The equation of state of the Hubbard model with correlated hopping on the two-leg ladder

Spin-½ electrons move on an infinite one-dimensional lattice with sites A and B in each cell. Each cell's bonds, with the far end's cell offset in brackets, are of two types:
  α (legs): A–A(1), B–B(1), with t = 1, κ = 0.4
  β (rungs): A–B, with t = 1.5, κ = 0.6
Each site has three bonds.

  H = Σ_bonds [−t T_ij + κ(X_ij + X_ji)] + Σ_sites U d_i,

with T_ij = Σ_σ (c†_iσ c_jσ + h.c.), n_i = n_i↑ + n_i↓, d_i = n_i↑ n_i↓ and X_ij = Σ_σ (c†_iσ c_jσ + h.c.) n_i,−σ. Here U = 4. Let e(n) be the ground-state energy per site at n electrons per site. What do bounds on it prove about the chemical potential, the charge gap at n = 1 and phase separation?

Bounds are rounded outwards (lower ones down, upper ones up), and the lines' intercepts down; a tiny safety margin can shift even round values. Percentages come from the printed numbers.

Lower bounds come from Anderson's argument. In a symmetry-averaged state equivalent terms have equal means, so one cell of H − μ Σ n_i has the same mean as any cluster operator h with the same total coefficient for each type of term. That mean is at least the lowest level of h over all particle numbers. All sites are equivalent. The coefficients are optimized on the sites A0 A1 B1 A2, and then on A0 B0 A1 B1 A2 B2 A3 B3, there with T_ij and S_i·S_j allowed on further pairs (S_i the spin at i), in 4 s a point. Sites are named by position, so B1 is site B of cell 1. Upper bounds are from matrix-product states of bond dimension up to 56. The gap between the two is given relative to the energy that the upper bound gains over uncorrelated sites, filled at random so as to minimize just the on-site terms.

At n = 1, with sites numbered from 1 as listed, the coefficients on four sites, at μ = 3.58, round to
  h = −2(T_12 + T_24)/2 − 1.5 T_23 + 1.6(X_21 + X_24)/2 + 1.11 X_23 + 0.09 X_32 + 6.94 d_2 + 1.06 d_3 − 6.55 n_2 − 0.61 n_3.
With 0, 1, 2, … electrons the lowest levels are about 0.00, −7.17, −8.24, −8.314, −8.314, −8.314, −8.21, −7.09, −6.32. The proved minimum gives e ≥ [−8.3139 + 3.58 × 2]/2 ≥ −0.5770.

The table's other lower bounds, including all those on 8 sites, come from separate certificates that are not shown. Unless stated otherwise, what follows uses the better lower bound in each row. Each certificate holds at every density, as a line of slope μ below e(n).
n | lower bound, 4 sites | lower bound, 8 sites | upper bound | uncorrelated sites | gap | the better bound's line
1/4 | −0.8751 | −0.7951 | −0.7491 | 0 | 6.1% | −0.1176 − 2.71n
1/2 | −1.3288 | −1.1109 | −1.0551 | 0 | 5.3% | −0.9019 − 0.418n
3/4 | −1.1398 | −0.9026 | −0.8581 | 0 | 5.2% | −1.9234 + 1.361n
1 | −0.5770 | −0.4271 | −0.4129 | 0 | 3.4% | −3.3741 + 2.947n
5/4 | 0.4278 | 0.5601 | 0.5820 | 1.0000 | 5.2% | −4.5299 + 4.072n
3/2 | 1.5175 | 1.6153 | 1.6393 | 2.0000 | 6.7% | −5.2337 + 4.566n
7/4 | 2.7587 | 2.7867 | 2.7990 | 3.0000 | 6.1% | −5.7043 + 4.852n
Exactly, e(0) = 0 and e(2) = 4.

Since e is convex, its slopes on either side of n lie between those of any chords to a lower and a higher density. The best chords give:
  n = 1/4: μ ≥ (−0.7951 − 0)/0.25 ≥ −3.19 and μ ≤ (−1.0551 + 0.7951)/0.25 ≤ −1.04
  n = 1/2: μ ≥ (−1.1109 + 0.7491)/0.25 ≥ −1.45 and μ ≤ (−0.8581 + 1.1109)/0.25 ≤ 1.02
  n = 3/4: μ ≥ (−0.9026 + 1.0551)/0.25 ≥ 0.61 and μ ≤ (−0.4129 + 0.9026)/0.25 ≤ 1.96
  n = 1: μ ≥ (−0.4271 + 0.8581)/0.25 ≥ 1.72 and μ ≤ (0.5820 + 0.4271)/0.25 ≤ 4.04
  n = 5/4: μ ≥ (0.5601 + 0.4129)/0.25 ≥ 3.89 and μ ≤ (1.6393 − 0.5601)/0.25 ≤ 4.32
  n = 3/2: μ ≥ (1.6153 − 0.5820)/0.25 ≥ 4.13 and μ ≤ (2.7990 − 1.6153)/0.25 ≤ 4.74
  n = 7/4: μ ≥ (2.7867 − 1.6393)/0.25 ≥ 4.58 and μ ≤ (4 − 2.7867)/0.25 ≤ 4.86
The charge gap at n = 1, the jump of the slope, is at most 4.04 − 1.72 = 2.32. Chords cannot show that it is positive.

If two densities coexist, e is linear between them. That rules out these pairs, and any that enclose them:
  0 and 1/2: mixed with weights 1/2 and 1/2, they have energy at least −0.5555, but e(1/4) ≤ −0.7491;
  1/4 and 3/4: mixed with weights 1/2 and 1/2, they have energy at least −0.8489, but e(1/2) ≤ −1.0551;
  1/2 and 1: mixed with weights 1/2 and 1/2, they have energy at least −0.7690, but e(3/4) ≤ −0.8581;
  3/4 and 5/4: mixed with weights 1/2 and 1/2, they have energy at least −0.1713, but e(1) ≤ −0.4129;
  1 and 3/2: mixed with weights 1/2 and 1/2, they have energy at least 0.5941, but e(5/4) ≤ 0.5820;
  5/4 and 7/4: mixed with weights 1/2 and 1/2, they have energy at least 1.6734, but e(3/2) ≤ 1.6393;
  3/2 and 2: mixed with weights 1/2 and 1/2, they have energy at least 2.8076, but e(7/4) ≤ 2.7990.

At a given μ the density minimizes e − μn. A line a + sn and a trial value Φ of e − μn then require a + (s − μ)n ≤ Φ.
  At μ = −1 the state with n = 1/2 reaches −0.5551, so n ≥ (−0.5551 + 0.1176)/(−2.71 + 1) ≥ 0.25 and n ≤ (−0.5551 + 1.9234)/(1.361 + 1) ≤ 0.58.
  At μ = 0.5 the state with n = 1/2 reaches −1.3051, so n ≥ (−1.3051 + 0.9019)/(−0.418 − 0.5) ≥ 0.43 and n ≤ (−1.3051 + 1.9234)/(1.361 − 0.5) ≤ 0.72.
  At μ = 2 the state with n = 1 reaches −2.4129, so n ≥ (−2.4129 + 1.9234)/(1.361 − 2) ≥ 0.76 and n ≤ (−2.4129 + 3.3741)/(2.947 − 2) ≤ 1.02.
  At μ = 3.5 the state with n = 1 reaches −3.9129, so n ≥ (−3.9129 + 3.3741)/(2.947 − 3.5) ≥ 0.97 and n ≤ (−3.9129 + 4.5299)/(4.072 − 3.5) ≤ 1.08.